Replacing the long-range repulsion in 1,3,5-trivinylbenzene by a short-range lower bound

The molecule is C₁₂H₁₂, with the SMILES C=Cc1cc(C=C)cc(C=C)c1. Its 12 carbons, numbered in that order, have one π orbital each, and the 12 bonds are 1–2–…–7, 8–9–10–11, 3–12, 5–8 and 9–12. The Hamiltonian is H = −Σ tᵢⱼhᵢⱼ + U Σ nᵢ↑nᵢ↓ + Σ Vᵢⱼ(nᵢ − 1)(nⱼ − 1), where hᵢⱼ = Σσ (c†ᵢσ cⱼσ + h.c.) hops along a bond. The hopping tᵢⱼ is 2.6 eV on 1–2, 6–7 and 10–11, 2.2 eV on 2–3, 5–6 and 9–10, and 2.4 eV on the other bonds, with U = 11.26 eV. The geometry is idealized as flat, with bonds of 1.4 Å, regular rings, radial bonds from the rings and 120° angles in the chains; 1–2–3–4, 8–5–6–7 and 12–9–10–11 are trans. The last sum has each pair of atoms once. At r Å apart, Vᵢⱼ is Ohno's form U/√(1 + (Ur/14.4)²) rounded to 0.01 eV, which at the shortest distances gives 7.59 eV at 1.40 Å, 5.25 eV at 2.425 Å and 4.68 eV at 2.80 Å.

E₀ is the lowest energy of this finite Pariser–Parr–Pople model with 12 π electrons. How much of the repulsion can a short-range model keep, while staying below it as an operator?

Bounds are rounded outwards (lower ones down, upper ones up), and the uniform repulsion W is rounded down. Errors come from the printed numbers.

Up to one-body terms the repulsion is ½Σᵢⱼ Vᵢⱼnᵢnⱼ, with Vᵢᵢ = U. Its rows for inequivalent atoms are:
atom 1: 11.26, 7.59, 5.25, 3.67, 2.87, 2.31, 2.20, 2.77, 3.28, 2.77, 2.20, 4.68
atom 2: 7.59, 11.26, 7.59, 5.25, 3.67, 2.87, 2.77, 3.28, 3.67, 2.87, 2.31, 5.25
atom 3: 5.25, 7.59, 11.26, 7.59, 5.25, 3.67, 3.28, 4.68, 5.25, 3.67, 2.87, 7.59
atom 4: 3.67, 5.25, 7.59, 11.26, 7.59, 5.25, 4.68, 5.25, 4.68, 3.28, 2.77, 5.25

Put xᵢ = nᵢ − 1, so that Σxᵢ = 0; all eigenvalues below are on such neutral vectors. If V − W is positive semidefinite on them, dropping ½x·(V − W)x can only lower the energy. This is Onsager's argument, and it leaves the repulsion W and a one-body potential. The simpler model's ground state, tried in the full H, also gives an upper bound. A uniform on-site W can be as large as V's least eigenvalue, 1.685 eV, whose charge pattern is (0.09, −0.17, 0.42, −0.35, 0.42, −0.17, 0.09, −0.35, 0.42, −0.17, 0.09, −0.35). With W = 1.68 eV, the dropped term's mean in H's numerical ground state is spread over V's eigenvectors as follows.

eigenvalue v | ⟨x²⟩ along it | ½(v − 1.68)⟨x²⟩
1.685 | 0.8695 | 0.002
2.245 (2 modes together) | 1.2267 | 0.347
3.405 | 0.6190 | 0.534
3.798 (2 modes together) | 1.0924 | 1.157
6.576 (2 modes together) | 0.4894 | 1.198
10.166 | 0.1044 | 0.443
16.851 (2 modes together) | 0.1412 | 1.071

A small semidefinite program then chooses, for each of three ranges, a W that is positive semidefinite on neutral vectors and makes that mean nearly least, and V − W ⪰ 0 is checked exactly after rounding. The table has one entry of each symmetry class where some W isn't 0.

atom or pair | V | W on-site | W up to one bond | W up to two bonds
1 | 11.26 | 4.60 | 5.65 | 6.23
2 | 11.26 | 1.72 | 4.88 | 5.68
3 | 11.26 | 0.14 | 3.96 | 5.76
4 | 11.26 | 2.86 | 4.15 | 5.24
1–2 | 7.59 | 0 | 2.00 | 2.42
2–3 | 7.59 | 0 | 1.27 | 2.76
3–4 | 7.59 | 0 | 1.25 | 2.29
3–12 | 7.59 | 0 | 1.37 | 2.02
1–3 | 5.25 | 0 | 0 | 0.99
2–4 | 5.25 | 0 | 0 | 0.80
2–12 | 5.25 | 0 | 0 | 0.16
3–5 | 5.25 | 0 | 0 | 0.44
4–8 | 5.25 | 0 | 0 | 0.25

Each interacting model's energy is certified by Barta's inequality in Lieb's cone of spin-reflection-positive states, in about 12 s. The best determinant found gives −25.272 eV, which is 1.760 eV above the last row's upper bound. Errors are measured from that bound, as shares of this correlation energy.

W | largest eigenvalue of V − W | dropped term's mean in H's state | Σ⟨nᵢ↑nᵢ↓⟩ in the simpler model | E₀ ≥ | E₀ ≤ | lower bound's error
none (Hartree) | 16.85 | 8.567 | 3.00 | −37.291 | −25.134 | 583%
uniform on-site | 15.17 | 4.752 | 2.66 | −32.534 | −26.105 | 313%
on-site | 14.55 | 3.523 | 2.48 | −31.114 | −26.334 | 232%
up to one bond | 9.54 | 1.694 | 2.40 | −28.848 | −26.896 | 103%
up to two bonds | 6.96 | 0.727 | 2.32 | −27.810 | −26.975 | 44%
all of V | 0.00 | 0.000 | 2.27 | −27.033 | −27.032 | –

Cutting V off in the fluctuations x, while keeping the one-body potential, isn't safe. Taking U alone or U and the bonds' Vᵢⱼ as W leaves least eigenvalues of −9.58 and −10.83 eV in V − W, and gives energies of about −15.402 and −36.276 eV, the first of which is above E₀.